Ising model on the bcc lattice, with J₁, J₂, J₃, J₄, J₆ and J₇

The infinite bcc lattice consists of the integer points (x, y, z) with all three coordinates even or all odd, with metric R² = x² + y² + z². Each site has a spin σ = ±1, and H = Σ J σᵢσⱼ, counting each pair once, with couplings labelled by symmetry class.

class | R² | example | pairs per site
1 | 3 | (0,0,0) to (1,1,1) | 4
2 | 4 | (0,0,0) to (2,0,0) | 3
3 | 8 | (0,0,0) to (2,2,0) | 6
4 | 11 | (0,0,0) to (3,1,1) | 12
6 | 16 | (0,0,0) to (4,0,0) | 3
7 | 19 | (0,0,0) to (3,3,1) | 12

Bound the ground-state energy per site, E₀, for (J₁, J₂, J₃, J₄, J₆, J₇) = (8, 6, −2, −2, −1, 1) and (8, −3, 2, −4, 2, 5).

With spatial averages C = ⟨σᵢσⱼ⟩, the energy per site is E = 4J₁C₁ + 3J₂C₂ + 6J₃C₃ + 12J₄C₄ + 3J₆C₆ + 12J₇C₇. An inequality that holds in every state of a small cluster can be averaged over all the cluster's symmetry images. That makes it a linear constraint on these moments in any configuration, periodic or not. Below, a, b, c, … are the values on a cluster's sites, in order, and brackets give the classes of their pairs. Each step adds a constraint that the last optimum violates, and minimizes E again. The steps were picked from a wider search, with the final certificate known.

For (8, 6, −2, −2, −1, 1), E = 32C₁ + 18C₂ − 12C₃ − 24C₄ − 3C₆ + 12C₇. Term by term, E ≥ −101 at the moments (C₁, C₂, C₃, C₄, C₆, C₇) = (−1, −1, 1, 1, 1, −1).
On the triangle a (0,0,0), b (2,0,0), c (1,1,1) [ac, bc in class 1; ab in 2], ⟨(a+b+c)²⟩ = 3 + 4C₁ + 2C₂ ≥ 1, as the sum is odd, so L₁ = 1 + 2C₁ + C₂ ≥ 0. It was −2 at the last optimum; now linear programming gives E ≥ −69 at (0, −1, 1, 1, 1, −1).
On the right triangle a (−2,0,0), b (1,3,1), c (0,0,2) [ac in 3; bc in 4; ab in 7], (a+b−c)² ≥ 1 gives L₂ = 1 − C₃ − C₄ + C₇ ≥ 0. It was −2; now E ≥ −45 at (0, −1, 1, 1, 1, 1).
On (0,0,0), (0,2,0), (3,1,1) [ab in 2; ac, bc in 4], (a+b−c)² ≥ 1 gives L₃ = 1 + C₂ − 2C₄ ≥ 0. It was −2; now E ≥ −41 at (−1, 1, 1, 1, 1, 1).
On (−2,0,0), (0,0,0), (1,1,1) [bc in 1; ab in 2; ac in 4], (b+c−a)² ≥ 1 gives L₄ = 1 + C₁ − C₂ − C₄ ≥ 0. It was −2; now E ≥ −37 at (−1/2, 0, 1, 1/2, 1, 1/2).
On (−2,0,0), (0,2,0), (1,1,1) [bc in 1; ab in 3; ac in 4], (b+c−a)² ≥ 1 gives L₅ = 1 + C₁ − C₃ − C₄ ≥ 0. It was −1, but (−1/2, 0, 0, 1/2, 1, −1/2) still reaches −37.
On (0,0,0), (4,0,0), (1,3,1) [ac in 4; ab in 6; bc in 7], (b+c−a)² ≥ 1 gives L₆ = 1 − C₄ − C₆ + C₇ ≥ 0. It was −1; now E ≥ −34 at (−1/2, 0, 0, 1/2, 0, −1/2).
On a (−2,0,0), b (0,0,0), c (2,0,0), d (1,−1,1), e (1,1,1) [bd, be, cd, ce in 1; ab, bc, de in 2; ad, ae in 4; ac in 6], ⟨(b+c+d+e−a)²⟩ = 5 + 8C₁ + 2C₂ − 4C₄ − 2C₆ ≥ 1, so L₇ = 2 + 4C₁ + C₂ − 2C₄ − C₆ ≥ 0. It was −1; now E ≥ −33 at (0, −1, 1, 0, 1, 0).
The certificate is E + 33 = 10L₁ + 12L₂ + 3L₃ + 3L₇ + 2(1 + C₂), in which no term is negative. From above, a search of periodic cells suggests σ = −1 only where x + y + z ≡ 0, 1 mod 4 (4-site cell, B32 order). Per cell 8 of 16, 12 of 12, 0 of 24, 24 of 48, 0 of 12 and 24 of 48 pairs are antiparallel, which matches the optimum, so E₀ = −33.
Relative to the ordering energy (a uniformly random configuration’s energy minus this one’s), 33, the gap went 206%, 109%, 36%, 24%, 12%, 12%, 3.0%, 0, and dropping one constraint reopens it to 42% (L₁), 27% (L₂), 18% (L₃) or 3.0% (L₇). For general couplings the multipliers are 2J₁ + 6J₆ on L₁, 12J₇ on L₂, 3J₆ − 6J₄ − 6J₇ on L₃, −3J₆ on L₇, 3J₂ + 6J₄ + 6J₇ − 2J₁ − 6J₆ on (1 + C₂) and −6J₃ − 12J₇ on (1 − C₃). Varying J₆ alone, the proof holds for −2 ≤ J₆ ≤ −2/3.

For (8, −3, 2, −4, 2, 5), E = 32C₁ − 9C₂ + 12C₃ − 48C₄ + 6C₆ + 60C₇. With L₁ to L₇, E ≥ −118 at (−1/2, 0, −1, 1/2, −1, −1).
On the centred octahedron a (0,0,−2), b (0,−2,0), c (−2,0,0), d (0,0,0), e (2,0,0), f (0,2,0), g (0,0,2) [ad, bd, cd, de, df, dg in 2; ab, ac, ae, af, bc, be, bg, cf, cg, ef, eg, fg in 3; ag, bf, ce in 6], ⟨(a+b+c+d+e+f+g)²⟩ = 7 + 12C₂ + 24C₃ + 6C₆ ≥ 1, so L₈ = 1 + 2C₂ + 4C₃ + C₆ ≥ 0. It was −4; now E ≥ −2997/31 at (−15/31, 7/31, −9/31, 9/31, −9/31, −1).
On a (−2,0,0), b (0,0,0), c (2,0,0), d (0,−2,2), e (0,2,2) [ab, bc in 2; bd, be in 3; ad, ae, cd, ce in a further class 5, with R² = 12; ac, de in 6], ⟨(a+b+c−d−e)²⟩ = 5 + 4C₂ − 4C₃ + 4C₆ − 8C₅ ≥ 1, so 1 + C₂ − C₃ + C₆ − 2C₅ ≥ 0. On a (−1,−1,−1), b (0,0,0), c (2,2,0), d (1,1,1), e (2,0,2), f (0,2,2) [ab, bd, cd, de, df in 1; bc, be, bf, ce, cf, ef in 3; ad in 5; ac, ae, af in 7], ⟨(2a+b+c+d+e+f)²⟩ = 9 + 12C₁ + 12C₃ + 12C₇ + 4C₅ ≥ 1, so 2 + 3C₁ + 3C₃ + 3C₇ + C₅ ≥ 0. Adding these two with weights 1 and 2 cancels C₅ and leaves L₉ = 5 + 6C₁ + C₂ + 5C₃ + C₆ + 6C₇ ≥ 0. It was −168/31; now E ≥ −447/5 at (3/5, 1, −3/5, 3/5, −3/5, −1).
On a (−1,−1,−1), b (0,0,0), c (2,2,0), d (1,1,1), e (2,0,2), f (0,2,2) [ab, bd, cd, de, df in 1; bc, be, bf, ce, cf, ef in 3; ad in 5; ac, ae, af in 7], ⟨(2a+b+c+d+e+f)²⟩ = 9 + 12C₁ + 12C₃ + 12C₇ + 4C₅ ≥ 1, so 2 + 3C₁ + 3C₃ + 3C₇ + C₅ ≥ 0. On a (0,0,−2), b (1,1,−1), c (−2,−2,0), d (0,−2,0), e (−2,0,0), f (1,1,1), g (0,0,2) [ab, fg in 1; bf, cd, ce in 2; ad, ae, de, dg, eg in 3; af, bd, be, bg, df, ef in 4; ac, cg in 5; ag in 6; bc, cf in 7], ⟨(a−b−c+d+e−f+g)²⟩ = 7 − 4C₁ − 2C₂ + 10C₃ − 12C₄ + 2C₆ + 4C₇ − 4C₅ ≥ 1, so 3 − 2C₁ − C₂ + 5C₃ − 6C₄ + C₆ + 2C₇ − 2C₅ ≥ 0. Adding these two with weights 2 and 1 cancels C₅ and leaves L₁₀ = 7 + 4C₁ − C₂ + 11C₃ − 6C₄ + C₆ + 8C₇ ≥ 0. It was −52/5; now E ≥ −5303/81 at (−7/81, 1, 5/27, −7/81, −1, −73/81).
On the sites of L₆, (a+b+c)² ≥ 1 gives L₁₁ = 1 + C₄ + C₆ + C₇ ≥ 0. It was −80/81; now E ≥ −6231/97 at (−39/97, 17/97, 15/97, 41/97, −1, −41/97).
On a (0,0,0), b (2,0,0), c (0,2,0), d (2,2,0), e (3,1,1), f (1,3,1), g (3,3,1), k (0,0,2), l (2,0,2), m (0,2,2), o (1,1,3), p (3,1,3), r (1,3,3), add these lines, whose means follow the arrows:
  8(be + cf + dg + ko + lp + mr) + 6(de + df + el + fm + lo + mo) → 84C₁
  2(ab + ac + ak) − (bd + bl + cd + cm + eg + ep + fg + fr + kl + km + op + or) → −6C₂
  −2(ad + al + am) − 4(dl + dm + ef + eo + fo + lm) − 6(bc + bk + ck + gp + gr + pr) → −66C₃
  −2(ae + af + ao) − 6(bf + bg + bo + bp + ce + cg + co + cr + dp + dr + ek + fk + gl + gm + kp + kr + lr + mp) − 8(do + em + fl) → −138C₄
  12(br + cp + gk) + 2(ag + ap + ar) → 42C₇
Over 2¹³ states the least sum is −84, so L₁₂ = 14 + 14C₁ − C₂ − 11C₃ − 23C₄ + 7C₇ ≥ 0. It was −600/97; now E ≥ −6483/101 at (−27/101, 61/101, 15/101, 13/101, −41/101, −73/101).
On a (0,0,0), b (2,0,0), c (0,2,0), d (2,2,0), e (3,1,1), f (1,3,1), g (3,3,1), k (0,0,2), l (2,0,2), m (0,2,2), o (1,1,3), p (3,1,3), r (1,3,3), s (3,3,3), add:
  2(de + df + el + fm + lo + mo) → 12C₁
  ab + ac + ak + gs + ps + rs − 2(bd + bl + cd + cm + eg + ep + fg + fr + kl + km + op + or) → −18C₂
  2(dl + dm + ef + eo + fo + lm) − 3(ad + al + am + es + fs + os) → −6C₃
  2(do + em + fl) − 2(bf + bg + bo + bp + ce + cg + co + cr + dp + dr + ek + fk + gl + gm + kp + kr + lr + mp) − 3(ae + af + ao + ds + ls + ms) → −48C₄
  6(br + cp + gk) + 5(ag + ap + ar + bs + cs + ks) → 48C₇
Over 2¹⁴ states the least sum is −36, so L₁₃ = 6 + 2C₁ − 3C₂ − C₃ − 8C₄ + 8C₇ ≥ 0. It was −334/101; now E ≥ −38601/737 at (−223/737, −43/2211, −7/2211, 697/2211, −699/737, −811/2211).
The certificate is E + 38601/737 = (1269/737)L₈ + (3841/1474)L₉ + (114/737)L₁₀ + (2237/1474)L₁₁ + (643/1474)L₁₂ + (3552/737)L₁₃. Take σ = −1 only at (0,0,0), (2,0,0), (0,2,0), (2,2,0), (−1,1,1), (−1,3,1), (1,3,1), (0,−2,2), (0,0,2), (2,0,2), (2,2,2), (−1,1,3), (1,1,3), (−1,3,3), (1,3,3), (1,1,5), with periods (4,4,0), (4,0,4), (0,4,4) (32-site cell). Per cell 84 of 128, 48 of 96, 96 of 192, 132 of 384, 96 of 96 and 252 of 384 pairs are antiparallel, and the moments are (−5/16, 0, 0, 5/16, −1, −5/16), so −38601/737 ≤ E₀ ≤ −199/4. The gap, (3841/1474)·(1/4) + (114/737)·(3/8) + (643/1474)·(1/4) + (3552/737)·(3/8) = 7741/2948, comes from L₉ = 1/4, L₁₀ = 3/8, L₁₂ = 1/4 and L₁₃ = 3/8. The search did not close it.
Relative to the ordering energy, 199/4, the gap went 137%, 94%, 80%, 32%, 29%, 29%, 5.3%, and dropping one constraint widens it to 6.8% (L₈), 12% (L₉), 5.4% (L₁₀), 5.8% (L₁₁), 8.5% (L₁₂) or 29% (L₁₃). The simpler choice of σ = −1 only where 3x + 8y − 3z ≡ 0, 2, 4, 6, 8, 10 mod 24 (12-site cell) has moments (−1/6, −1/9, 0, 5/18, −7/9, −7/18), so the certificate's nonzero terms are L₉ = 7/9, L₁₀ = 8/9, L₁₁ = 1/9, L₁₂ = 8/3 and L₁₃ = 2/3, and it lies (3841/1474)·(7/9) + (114/737)·(8/9) + (2237/1474)·(1/9) + (643/1474)·(8/3) + (3552/737)·(2/3) = 14834/2211 above the lower bound.

The searches whose results were kept took 0.9 s, with candidate clusters and inequalities already listed.